Klein–Gordon levels of a spinless particle in a Woods–Saxon well, from both sides

In the continuum in three dimensions (ħ = c = 1, unit mass), (E − V)²ψ = (1 − ∇²)ψ with V = −1.2/(1 + e^(r − 6)). Bound the lowest positive E for ℓ = 2, ℓ = 3 and ℓ = 4. Errors are relative to the binding energy 1 − E.

Bounds are rounded outwards (lower ones down, upper ones up). Errors come from the printed numbers.

In each sector, and for any φ(r), completing a square gives 1 − ∇² ≥ M = 1 + φ′ + (2ℓ + 2)φ/r − φ². A solution needs (E − V)² ≥ M somewhere, and V ≤ 0, so E ≥ inf L with L = V + √M. From above, a trial energy E < 1 is at or above the level once ⟨(E − V)²⟩ ≥ 1 + ⟨p²⟩ in some state, so any reduced radial function u gives E ≤ ⟨V⟩ + √(1 + ⟨p²⟩ − ⟨V²⟩ + ⟨V⟩²). From a simple start, and with coefficients from convex optimization, each step adds the term that does best and can be rounded and proved in interval arithmetic, with near ties going to the shorter formula. A few of the others, picked by rank, are compared with it, using unrounded and uncertified optima. The tables give L at a few radii, the lower bound's error, and the time to round and prove it. Errors are measured from the middle of a validated node count's interval.

Take ℓ = 2.
1. With φ = 0.8, M = 4.8/r + 0.36 and L ≥ 0.191, tightest at r ≈ 4.0.
2. Adding r/(100 + r²) removes 57% of the error. That gain would be 83% as large with r e^(−0.1r) and 17% with e^(−0.1r). The constant drops out. With φ = 23r/(100 + r²), M = 1 + 161/(100 + r²) − 575r²/(100 + r²)² and L ≥ 0.248, tightest at r ≈ 4.1.
3. Adding r/√(4 + r²) removes 31% of the error. That gain would be 79% as large with r e^(−0.1r) and under 1% with e^(−2r). With φ = 31r/(100 + r²) − 0.297r/√(4 + r²), M = 1 − 2.079/√(4 + r²) − 0.088209r²/(4 + r²) + 217/(100 + r²) + 0.297r²/(4 + r²)^(3/2) + 18.414r²/((100 + r²)√(4 + r²)) − 1023r²/(100 + r²)² and L ≥ 0.261, tightest at r ≈ 0 and 4.1.
4. Adding e^(−0.1r) removes 34% of the error. That gain would be 93% as large with 1/(10 + r) and 67% with r/√(0.04 + r²). With φ = 42r/(100 + r²) − 0.94r/√(4 + r²) + 0.26e^(−0.1r), φ′ + 6φ/r = 210(140 + r²)/(100 + r²)² − 1.88(14 + 3r²)/(4 + r²)^(3/2) + 0.026(60/r − 1)e^(−0.1r) and L ≥ 0.271, tightest at r ≈ 4.0.
A node count gives 0.290512 < E < 0.290513.
step | L(2) | L(2.8) | L(3.8) | L(4.9) | L(6) | error | time
1 | 0.483 | 0.287 | 0.194 | 0.257 | 0.477 | 14% | 30 ms
2 | 0.350 | 0.298 | 0.251 | 0.283 | 0.432 | 6.0% | 70 ms
3 | 0.316 | 0.298 | 0.265 | 0.285 | 0.405 | 4.2% | 0.1 s
4 | 0.280 | 0.285 | 0.272 | 0.295 | 0.401 | 2.8% | 0.2 s
u = r³ e^(−0.85r) has ⟨p²⟩ = 0.7225, ⟨V⟩ ≈ −0.9564 and ⟨V²⟩ ≈ 0.9857, so the root is about 1.2851 and E ≤ 0.329 (5.4%). u = r³ e^(−0.104r²) has ⟨p²⟩ ≈ 0.7280000, ⟨V⟩ ≈ −1.0126687 and ⟨V²⟩ ≈ 1.0538151, so the root is about 1.3037188 and E ≤ 0.29106 (0.077%). The Schrödinger level, near 0.3483 with its rest mass, is too high by about 8.1%.

Take ℓ = 3.
1. With φ = 0.9, M = 7.2/r + 0.19 and L ≥ 0.35, tightest at r ≈ 4.2.
2. Adding r e^(−r) removes 25% of the error. That gain would be 53% as large with e^(−0.5r). With φ = 0.92 − 1.9r e^(−r), M = 7.36/r + 0.1536 − 17.1e^(−r) + 5.396r e^(−r) − 3.61r²e^(−2r) and L ≥ 0.375, tightest at r ≈ 4.2.
3. Adding r/√(1 + r²) removes 41% of the error. That gain would be 53% as large with r/(0.04 + r²). With φ = 25 − 10r e^(−r) − 24.1r/√(1 + r²), M = 200/r − 624 − 216.9/√(1 + r²) + 1205r/√(1 + r²) − 580.81r²/(1 + r²) + 24.1r²/(1 + r²)^(3/2) − 90e^(−r) + 510r e^(−r) − 482r²e^(−r)/√(1 + r²) − 100r²e^(−2r) and L ≥ 0.405, tightest at r ≈ 2.3 and 4.6.
A node count gives 0.448091 < E < 0.448092.
step | L(2) | L(3.2) | L(4.2) | L(5.2) | L(7) | error | time
1 | 0.768 | 0.431 | 0.350 | 0.427 | 0.781 | 18% | 20 ms
2 | 0.469 | 0.418 | 0.376 | 0.447 | 0.783 | 13% | 80 ms
3 | 0.435 | 0.453 | 0.415 | 0.431 | 0.705 | 7.8% | 0.2 s
u = r⁴ e^(−r) has ⟨p²⟩ = 1, ⟨V⟩ ≈ −0.90313 and ⟨V²⟩ ≈ 0.89417, so the root is about 1.38617 and E ≤ 0.484 (6.5%). u = r⁴ e^(−0.113r²) has ⟨p²⟩ ≈ 1.017000, ⟨V⟩ ≈ −0.959042 and ⟨V²⟩ ≈ 0.955167, so the root is about 1.407691 and E ≤ 0.44865 (0.10%).

Take ℓ = 4.
1. With φ = 0.87, M = 8.7/r + 0.2431 and L ≥ 0.49, tightest at r ≈ 4.3 and ∞.
2. Adding r/(100 + r²) removes 53% of the error. That gain would be 99% as large with r e^(−0.1r). The constant drops out. With φ = 26r/(100 + r²), M = 1 + 286/(100 + r²) − 728r²/(100 + r²)² and L ≥ 0.552, tightest at r ≈ 4.3.
A node count gives 0.607168 < E < 0.607169.
step | L(2) | L(3.6) | L(4.5) | L(5.5) | L(7) | error | time
1 | 0.965 | 0.531 | 0.494 | 0.604 | 0.896 | 30% | 30 ms
2 | 0.687 | 0.571 | 0.555 | 0.631 | 0.823 | 14% | 60 ms
u = r⁵ e^(−1.1r) has ⟨p²⟩ = 1.21, ⟨V⟩ ≈ −0.8161 and ⟨V²⟩ ≈ 0.7592, so the root is about 1.4549 and E ≤ 0.639 (8.1%). u = r⁵ e^(−3.83√(r² + 225)) has ⟨p²⟩ ≈ 1.328059, ⟨V⟩ ≈ −0.903535 and ⟨V²⟩ ≈ 0.860062, so the root is about 1.511414 and E ≤ 0.60788 (0.18%).

Without the node counts, the best bounds above put the steps from one of these levels to the next between 0.113 and 0.178, and between 0.103 and 0.203.